LiHe⁴⁺ at a bond length of 1.5: bounding the electron's mean position along the axis from both sides by a moment bootstrap

An electron moves around two fixed nuclei on the z axis: A, of charge 3, at z = −0.75, and B, of charge 2, at z = 0.75. Its distances are a from A and b from B. E is the ground-state energy. In atomic units, without the constant Coulomb energy between A and B,
  H = −∇²/2 + V, with V = −3/a − 2/b.
Take it as known from a trial state that E ≤ −5.87027. The trial state's other means are not bounds, however. The task is to bound the electron's mean position along the axis in the exact state, without a basis set.

The configurations are |a − b| ≤ 1.5 ≤ a + b. Let c = (a² + b² − 2.25)/(2ab), the cosine of the angle between the directions to A and B. The lowest state is unique and has no nodes, so it is a function of a and b. With Δ = ∇²,
  |∇a|² = 1, |∇b|² = 1, ∇a·∇b = c, Δa = 2/a, Δb = 2/b.
The quantity to bound is the mean of O = a²/3 − b²/3. In the trial state, which comes from a large variational calculation, this mean is about −0.675 (computed).

Let ψ be the lowest state, ⟨X⟩ the mean of X with weight |ψ|², and g = ∇ ln ψ. For any function f, ⟨f(H − E)⟩ = 0, which after integrating by parts reads
  ⟨f|g|²/2 + f(V − E) − Δf/4⟩ = 0.
For any vector field Y, integrating by parts gives
  ⟨Y·g + div Y/2⟩ = 0,
where div(h∇v) = ∇h·∇v + hΔv. Here Y and ∇f must stay bounded near the charges, have no jumps, and grow at most like a power, so that no boundary term is left. The bootstrap keeps a few of these identities, forgets that they come from a wave function, and allows any probability distribution of the configuration and of g that satisfies them. The bound is the most extreme mean of any allowed distribution. An identity that this distribution already satisfies can't improve it alone. One that it violates may not either, if other distributions tie with it. To prove a bound, add the identities with multipliers, so that f and Y become sums. Completing the square in g gives
  ⟨f(V − E) − Δf/4 + div Y/2 − |Y|²/(2f)⟩ ≤ 0, provided that f ≥ 0.
As f ≥ 0, this stays true with E raised to −5.87027. Call the function in these brackets U. Then if O + U ≥ C everywhere, ⟨O⟩ ≥ C, and if O − U ≤ C everywhere, ⟨O⟩ ≤ C. “Proved” means that this was verified rigorously for all configurations by Bernstein subdivision. Proved bounds are rounded outwards. Limits are for ε → 0⁺, and a vanishing probability can still add to a mean that is large there. The distributions are rounded, so they meet even the kept identities only to within about 3% of their terms.

Each round scans a list of 27 simple identities (28 for the upper bound) for single additions, taking each f with its matching Y. It also looks for groups, by adding all the identities up to some degree and, if they gain, dropping the least useful in turn. It sets aside additions that gain too little, are numerically doubtful, or would bring more than 6 new identities or 14 in all. Of the rest it keeps the one with the largest estimate of ln(old gap/new gap)/(n + 1), even if another has a better bound. Here n is the number of identities added, and the gap is to the trial state's mean of O. Any other additions shown are picked afterwards, and only if their bounds are worse and don't nearly tie. The tests on the distributions also come afterwards, and play no part in the choice.

First the lower bound. Start with (1), (2) and (3):
  (1) f = 1: ⟨|g|²⟩/2 − 3⟨1/a⟩ − 2⟨1/b⟩ − E = 0.
  (2) Y = ∇a: ⟨∇a·g⟩ + ⟨1/a⟩ = 0.
  (3) Y = ∇b: ⟨∇b·g⟩ + ⟨1/b⟩ = 0.
No bound is found with these alone, so the search first adds (4), (5) and (6):
  (4) f = b: ⟨b|g|²⟩/2 − ⟨1/b⟩/2 − 2 − 3⟨b/a⟩ − E⟨b⟩ = 0.
  (5) Y = b∇a: ⟨b∇a·g⟩ + ⟨b/a⟩ + ⟨c⟩/2 = 0.
  (6) Y = b∇b: ⟨b∇b·g⟩ + 3/2 = 0.
With f = 0.018 + 0.653b and Y = (0.008 + 2b)∇a + (0.458 − 0.084b)∇b, ⟨O⟩ ≥ −0.774 is proved.
The allowed distribution with the smallest ⟨O⟩ is about this one (computed), which no wave function has:
  probability 0.898 at a = 0.299, b = 1.501 (on the side of A), with g = −3.02∇a − 0.33∇b
  probability 0.072 at a = 1.3, b = 2.8 (on the axis, on the side of A), with g = −3.04∇a − 0.12∇b
  probability 0.02 at a = 1.59, b = 0.09 (on the axis, on the side of B), with g = −2.45∇a − 5.87∇b
  probability 0.01 at a = 1.435, b = 0.065 (between A and B, on the side of B), with g = −2.28∇a − 7.49∇b

Round 1. Some of the candidate identities, tested on this distribution with E = −5.87027:
  (7) Y = a∇a: ⟨a∇a·g⟩ + 3/2 = 0.
    Here the left side is −1.31 + 1.50 ≈ 0.19.
  (8) f = a²b: ⟨a²b|g|²⟩/2 − ⟨a²/b⟩/2 − 3⟨b⟩/2 − 2⟨a²⟩ − 3⟨ab⟩ − ⟨ac⟩ − E⟨a²b⟩ = 0.
    Here the left side is 2.45 − 0.49 − 2.33 − 0.55 − 2.01 − 0.14 + 2.74 ≈ −0.33.
  (9) Y = a²b∇a: ⟨a²b∇a·g⟩ + 2⟨ab⟩ + ⟨a²c⟩/2 = 0.
    Here the left side is −1.48 + 1.34 + 0.08 ≈ −0.06.
  (10) Y = a²b∇b: ⟨a²b∇b·g⟩ + 3⟨a²⟩/2 + ⟨abc⟩ = 0.
    Here the left side is −1.20 + 0.41 + 0.31 ≈ −0.48.
  (11) f = a²: ⟨a²|g|²⟩/2 − 3/2 − 2⟨a²/b⟩ − 3⟨a⟩ − E⟨a²⟩ = 0.
    Here the left side is 3.02 − 1.50 − 1.95 − 1.22 + 1.60 ≈ −0.05.
  (12) Y = a²∇a: ⟨a²∇a·g⟩ + 2⟨a⟩ = 0.
    Here the left side is −0.943 + 0.817 ≈ −0.126.
  (13) Y = a²∇b: ⟨a²∇b·g⟩ + ⟨a²/b⟩ + ⟨ac⟩ = 0.
    Here the left side is −0.964 + 0.976 + 0.139 ≈ 0.151.
Adding identities to those kept so far would give (computed):
  (7): ⟨O⟩ ≥ −0.769
  (8), (9) and (10): ⟨O⟩ ≥ −0.722
  (11), (12) and (13): ⟨O⟩ ≥ −0.765
Keep (8), (9) and (10). Leaving one of them out would give, for example (computed):
  (8) and (10) alone: no gain (meaning under about 1% of what is left to gain)
  (8) and (9) alone: no gain
With f = 0.0107 + 0.457b + 0.004a²b and Y = (0.004 + 1.4b + 0.14a²b)∇a + (0.324 − 0.08b − 0.14a²b)∇b, ⟨O⟩ ≥ −0.726 is proved.

Round 2. Some of the candidate identities:
  (14) Y = a∇b: ⟨a∇b·g⟩ + ⟨a/b⟩ + ⟨c⟩/2 = 0.
Adding identities to those kept so far would give (computed):
  (11), (12) and (13): ⟨O⟩ ≥ −0.698
  (14): ⟨O⟩ ≥ −0.720
  (7): ⟨O⟩ ≥ −0.719
Keep (11), (12) and (13). Leaving one of them out would give, for example (computed):
  (11) and (12) alone: ⟨O⟩ ≥ −0.713
  (11) and (13) alone: ⟨O⟩ ≥ −0.715
With f = 0.4086 + 0.483b − 0.088a² + 0.029a²b and Y = (1.15 + 1.5b − 0.4a² + 0.24a²b)∇a + (0.393 − 0.09b + 0.26a² − 0.2a²b)∇b, ⟨O⟩ ≥ −0.7 is proved.

Round 3. Adding identities to those kept so far would give (computed):
  (14): ⟨O⟩ ≥ −0.6943
  (7): no gain
  (7) and (14): ⟨O⟩ ≥ −0.6918
Keep (7) and (14). With f = 0.9326 + 0.484b − 0.2a² + 0.048a²b and Y = (2.877 − 0.1a + 1.4b − a² + 0.41a²b)∇a + (0.386 + 0.27a − 0.09b + 0.4a² − 0.28a²b)∇b, ⟨O⟩ ≥ −0.6925 is proved.

Now the upper bound. Start with (1), (2) and (3).
No bound is found with these alone, so the search first adds (14) and (15):
  (15) f = a: ⟨a|g|²⟩/2 − ⟨1/a⟩/2 − 3 − 2⟨a/b⟩ − E⟨a⟩ = 0.
With f = 0.03 + 0.36a and Y = 0.43∇a + (0.8a − 0.02)∇b, ⟨O⟩ ≤ 0.02 is proved.
The allowed distribution with the largest ⟨O⟩ is about this one (computed), which no wave function has:
  probability 0.42 at a = 0.171, b = 1.452 (on the side of A), with g = −4.7∇a − 1.3∇b
  probability 0.38 at a = 1.907, b = 0.407 (on the axis, on the side of B), with g = −0.6∇a − 2.1∇b
  probability 0.2 at a = 0.173, b = 1.483 (on the side of A), with g = −4.66∇a − 1.3∇b

Round 1. Some of the candidate identities, tested on this distribution with E = −5.87027:
  (11) as above.
    Here the left side is 5.23 − 1.50 − 6.82 − 2.49 + 8.22 ≈ 2.64.
  (13) as above.
    Here the left side is −3.74 + 3.41 + 0.71 ≈ 0.38.
  (7) as above.
    Here the left side is −2.43 + 1.50 ≈ −0.93.
  (6) as above.
    Here the left side is −0.89 + 1.50 ≈ 0.61.
  (12) as above.
    Here the left side is −3.81 + 1.66 ≈ −2.15.
  (16) f = b²: ⟨b²|g|²⟩/2 − 3/2 − 3⟨b²/a⟩ − 2⟨b⟩ − E⟨b²⟩ = 0.
    Here the left side is 14.6 − 1.5 − 23.3 − 2.1 + 8.1 ≈ −4.2.
  (17) Y = b²∇a: ⟨b²∇a·g⟩ + ⟨b²/a⟩ + ⟨bc⟩ = 0.
    Here the left side is −6.10 + 7.75 + 0.005 ≈ 1.66.
  (18) Y = b²∇b: ⟨b²∇b·g⟩ + 2⟨b⟩ = 0.
    Here the left side is −0.87 + 2.12 ≈ 1.25.
  (4) as above.
    Here the left side is 10.4 − 0.7 − 2.0 − 16.1 + 6.2 ≈ −2.2.
  (5) as above.
    Here the left side is −4.47 + 5.36 + 0.14 ≈ 1.03.
Adding identities to those kept so far would give (computed):
  (7): ⟨O⟩ ≤ −0.14
  (6): ⟨O⟩ ≤ −0.01
  (11), (12) and (13): ⟨O⟩ ≤ −0.44
  (16), (17) and (18): ⟨O⟩ ≤ −0.06
  (4), (5) and (6): ⟨O⟩ ≤ −0.14
Keep (11), (12) and (13). Leaving one of them out would give, for example (computed):
  (11) and (13) alone: ⟨O⟩ ≤ −0.42
  (11) and (12) alone: ⟨O⟩ ≤ −0.24
With f = 0.631 − 0.07a + 0.26a² and Y = (1.86 − 0.2a²)∇a + (0.128 + 0.2a + 0.8a²)∇b, ⟨O⟩ ≤ −0.43 is proved.
The allowed distribution with the largest ⟨O⟩ is about this one (computed), which no wave function has:
  probability 0.864 at a = 0.437, b = 1.448 (on the side of A), with g = −2.8∇a − 0.57∇b
  probability 0.13 at a = 1.66, b = 0.58 (on the side of B), with g = −1.06∇a − 2.16∇b
  probability 0.003 at a = 1.53, b = 0.03 (on the axis, on the side of B), with g = −1.23∇a − 2.04∇b
  probability 0.003 at a = 0.03, b = 1.53 (on the axis, on the side of A), with g = −2.96∇a − 0.21∇b
  probability 0.55ε at a = ε, b = 1.5 + ε (at A), with g = −2.95∇a − 0.2∇b

Round 2. Some of the candidate identities, tested on this distribution with E = −5.87027:
  (4) as above.
    Here the left side is 5.5 − 0.5 − 2.0 − 11.7 + 7.8 ≈ −0.9.
  (5) as above.
    Here the left side is −3.69 + 3.89 + 0.04 ≈ 0.24.
  (6) as above.
    Here the left side is −1.03 + 1.50 ≈ 0.47.
  (16) as above.
    Here the left side is 7.7 − 1.5 − 16.9 − 2.7 + 10.9 ≈ −2.5.
Adding identities to those kept so far would give (computed):
  (4), (5) and (6): ⟨O⟩ ≤ −0.495
  (16): ⟨O⟩ ≤ −0.498
  (5): ⟨O⟩ ≤ −0.492
Keep (16). With f = 0.476 − 0.068a + 0.24a² − 0.025b² and Y = (1.23 − 0.1a²)∇a + (0.179 − 0.1a + 0.8a²)∇b, ⟨O⟩ ≤ −0.488 is proved.
The allowed distribution with the largest ⟨O⟩ is about this one (computed), which no wave function has:
  probability 0.731 at a = 0.446, b = 1.343 (on the side of A), with g = −2.7∇a − 0.65∇b
  probability 0.14 at a = 0.53, b = 2.03 (on the axis, on the side of A), with g = −2.97∇a − 0.87∇b
  probability 0.11 at a = 1.75, b = 0.97 (on the side of B), with g = −0.865∇a − 2.3∇b
  probability 0.014 at a = 0.02, b = 1.52 (on the axis, on the side of A), with g = −2.95∇a − 0.43∇b
  probability 0.005 at a = 1.48, b = 0.02 (between A and B, on the side of B), with g = −1.12∇a − 1.98∇b

Round 3. Some of the candidate identities, tested on this distribution with E = −5.87027:
  (8) as above.
    Here the left side is 2.59 − 0.51 − 2.09 − 1.07 − 2.33 − 0.10 + 3.53 ≈ 0.02.
  (9) as above.
    Here the left side is −1.48 + 1.55 + 0.09 ≈ 0.16.
  (19) Y = ab∇a: ⟨ab∇a·g⟩ + 3⟨b⟩/2 + ⟨ac⟩/2 = 0.
    Here the left side is −2.09 + 2.09 + 0.05 ≈ 0.05.
  (10) as above.
    Here the left side is −1.22 + 0.80 + 0.16 ≈ −0.26.
  (5) as above.
    Here the left side is −3.90 + 3.86 + 0.03 ≈ −0.01.
Adding identities to those kept so far would give (computed):
  (19): no gain
  (8), (9) and (10): ⟨O⟩ ≤ −0.576
  (5): no gain
Keep (8), (9) and (10). Leaving one of them out would give, for example (computed):
  (8) and (9) alone: ⟨O⟩ ≤ −0.503
  (8) and (10) alone: no gain
With f = 0.908 − 0.09a + 0.44a² − 0.037b² + 0.014a²b and Y = (2.43 − 0.4a² + 0.9a²b)∇a + (0.166 + 0.35a + 1.5a² − 0.9a²b)∇b, ⟨O⟩ ≤ −0.573 is proved.
The allowed distribution with the largest ⟨O⟩ is left out, because once rounded it would make an addition that gains look useless.

Round 4. Some of the candidate identities:
  (20) Y = ab∇b: ⟨ab∇b·g⟩ + 3⟨a⟩/2 + ⟨bc⟩/2 = 0.
Adding identities to those kept so far would give (computed):
  (4) and (5): ⟨O⟩ ≤ −0.606
  (7): ⟨O⟩ ≤ −0.585
  (6): ⟨O⟩ ≤ −0.582
  (20): ⟨O⟩ ≤ −0.582
Keep (4) and (5). Leaving one of them out would give, for example (computed):
  (5) alone: no gain
  (4) alone: ⟨O⟩ ≤ −0.585
With f = 1.026 − 0.069a − 0.44b + 0.294a² − 0.004b² + 0.04a²b and Y = (2.687 − 1.1b − 0.54a² + 0.8a²b)∇a + (−0.051 + 0.2a + 1.3a² − 0.7a²b)∇b, ⟨O⟩ ≤ −0.603 is proved.

Together, −0.6925 ≤ ⟨O⟩ ≤ −0.603.